Which solvable potential comes closest to a spiked oscillator?

In the continuum in three dimensions, H = −∇² + V(r) (ħ = 1, mass ½), with V(r) = r² + 10/√r. With n radial nodes, bound the levels (n = 0, ℓ = 0), (n = 0, ℓ = 1), (n = 1, ℓ = 0) and (n = 0, ℓ = 2) by pointwise comparison with solvable potentials. Errors, in brackets, are relative to the kinetic energy.

Bounds are rounded outwards (lower ones down, upper ones up). Errors and the gap come from the printed numbers.

Let U be V plus the centrifugal term. If U − W ≥ c everywhere, min–max puts each level above c plus W's level, and U − W ≤ c puts it below. Each c is proved in interval arithmetic, for rounded parameters. Only some of the forms tried are listed. On each side the last is the best, leaving aside any that barely improves on a simpler one. Errors are measured from the middle of the node count's interval.

For n = 0, ℓ = 0, U = r² + 10/√r, and a validated node count gives 12.0931 < E < 12.0932, with a kinetic energy near 0.922.
- The Morse form, W = α²b²(e^(−2α(r − s)) − 2e^(−α(r − s))), has the level −α²(b − n − ½)² if b > n + ½, on the whole line, which only lowers it. With α = 0.34, s = 1.44 and b = 14.2: W = 23.309584[e^(−0.68(r − 1.44)) − 2e^(−0.34(r − 1.44))] and U − W ≥ 33.6783, tightest at r ≈ 2.1. Adding −(0.34·13.7)² ≈ −21.6970 gives E ≥ 11.981 (12%).
- The pseudoharmonic form, W = s(s − 1)/r² + b²r², has the level b(4n + 2s + 1). With s = 2.67 and b = 1: W = 4.4589/r² + r² and U − W ≤ 6.1845, tightest at r ≈ 1.5. Adding 1·6.34 ≈ 6.3400 gives E ≤ 12.525 (47%).
- The trigonometric Rosen–Morse form, W = s(s − 1)α²/sin²(αr) − bα cot(αr), has the level −b²/(2n + 2s)² + α²(n + s)² inside a wall at π/α. With α = 0.8, s = 2.51 and b = 2.96: W = 2.425664/sin²(0.8r) − 2.368 cot(0.8r) and U − W ≤ 8.6204, tightest at r ≈ 1.1 and 2.3. Adding 2.008² − (2.96/5.02)² ≈ 3.6844 gives E ≤ 12.305 (23%).
The gap is 35%. This is how far the two best curves lie from U:
r | 0.62 | 1.1 | 1.6 | 2.2 | 2.8
probability inside r | 2% | 16% | 49% | 85% | 98%
Morse, below | 0.306 | 0.026 | 0.032 | 0.005 | 0.252
trigonometric Rosen–Morse, above | 1.870 | 0.002 | 0.089 | 0.006 | 0.620

For n = 0, ℓ = 1, U = r² + 10/√r + 2/r², and a validated node count gives 13.047 < E < 13.048, with a kinetic energy near 1.76.
- Oscillator, with s = 2 and b = 0.702: W = 2/r² + 0.492804r² and U − W ≥ 9.085, tightest at r ≈ 1.9. Adding 0.702·5 ≈ 3.510 gives E ≥ 12.59 (26%).
- Morse, with α = 0.4, s = 1.64 and b = 11.1: W = 19.7136[e^(−0.8(r − 1.64)) − 2e^(−0.4(r − 1.64))] and U − W ≥ 30.913, tightest at r ≈ 2.3. Adding −(0.4·10.6)² ≈ −17.978 gives E ≥ 12.93 (6.7%).
- Pseudoharmonic, with s = 3.25 and b = 1: W = 7.3125/r² + r² and U − W ≤ 5.834, tightest at r ≈ 1.7. Adding 1·7.5 ≈ 7.500 gives E ≤ 13.34 (17%).
- Trigonometric Rosen–Morse, with α = 0.7, s = 3.34 and b = 5.13: W = 3.829644/sin²(0.7r) − 3.591 cot(0.7r) and U − W ≤ 8.294, tightest at r ≈ 1.3 and 2.4. Adding 2.338² − (5.13/6.68)² ≈ 4.8765 gives E ≤ 13.18 (7.5%).

For n = 1, ℓ = 0, U = r² + 10/√r, and a validated node count gives 15.476 < E < 15.477, with a kinetic energy near 2.75.
- Oscillator, with s = 1 and b = 0.779: W = 0.606841r² and U − W ≥ 8.634, tightest at r ≈ 2.1. Adding 0.779·7 ≈ 5.453 gives E ≥ 14.08 (51%).
- Morse, with α = 0.34, s = 1.45 and b = 15.2: W = 26.708224[e^(−0.68(r − 1.45)) − 2e^(−0.34(r − 1.45))] and U − W ≥ 36.872, tightest at r ≈ 0.75 and 2.6. Adding −(0.34·13.7)² ≈ −21.697 gives E ≥ 15.17 (11%).
- Pseudoharmonic, with s = 2.69 and b = 1: W = 4.5461/r² + r² and U − W ≤ 6.145, tightest at r ≈ 1.5. Adding 1·10.38 ≈ 10.380 gives E ≤ 16.53 (38%).
- Trigonometric Rosen–Morse, with α = 0.71, s = 2.59 and b = 4.57: W = 2.07593421/sin²(0.71r) − 3.2447 cot(0.71r) and U − W ≤ 9.901, tightest at r ≈ 0.96 and 2.9. Adding 2.5489² − (4.57/7.18)² ≈ 6.092 gives E ≤ 16.00 (19%).

For n = 0, ℓ = 2, U = r² + 10/√r + 6/r², and a validated node count gives 14.3967 < E < 14.3968, with a kinetic energy near 2.73.
- Oscillator, with s = 3 and b = 0.786: W = 6/r² + 0.617796r² and U − W ≥ 8.585, tightest at r ≈ 2.1. Adding 0.786·7 ≈ 5.502 gives E ≥ 14.08 (12%).
- Morse, with α = 0.41, s = 1.88 and b = 11.1: W = 20.711601[e^(−0.82(r − 1.88)) − 2e^(−0.41(r − 1.88))] and U − W ≥ 33.2025, tightest at r ≈ 1.4 and 2.5. Adding −(0.41·10.6)² ≈ −18.8877 gives E ≥ 14.314 (3.0%).
- Pseudoharmonic, with s = 4.07 and b = 1: W = 12.4949/r² + r² and U − W ≤ 5.456, tightest at r ≈ 1.9. Adding 1·9.14 ≈ 9.140 gives E ≤ 14.60 (7.4%).
- Trigonometric Rosen–Morse, with α = 0.62, s = 4.35 and b = 7.94: W = 5.601669/sin²(0.62r) − 4.9228 cot(0.62r) and U − W ≤ 8.0361, tightest at r ≈ 1.5 and 2.6. Adding 2.697² − (7.94/8.7)² ≈ 6.4409 gives E ≤ 14.477 (2.9%).

By these comparisons, the step from (n = 0, ℓ = 2) up to (n = 1, ℓ = 0) is between 0.69 and 1.69, which proves their order.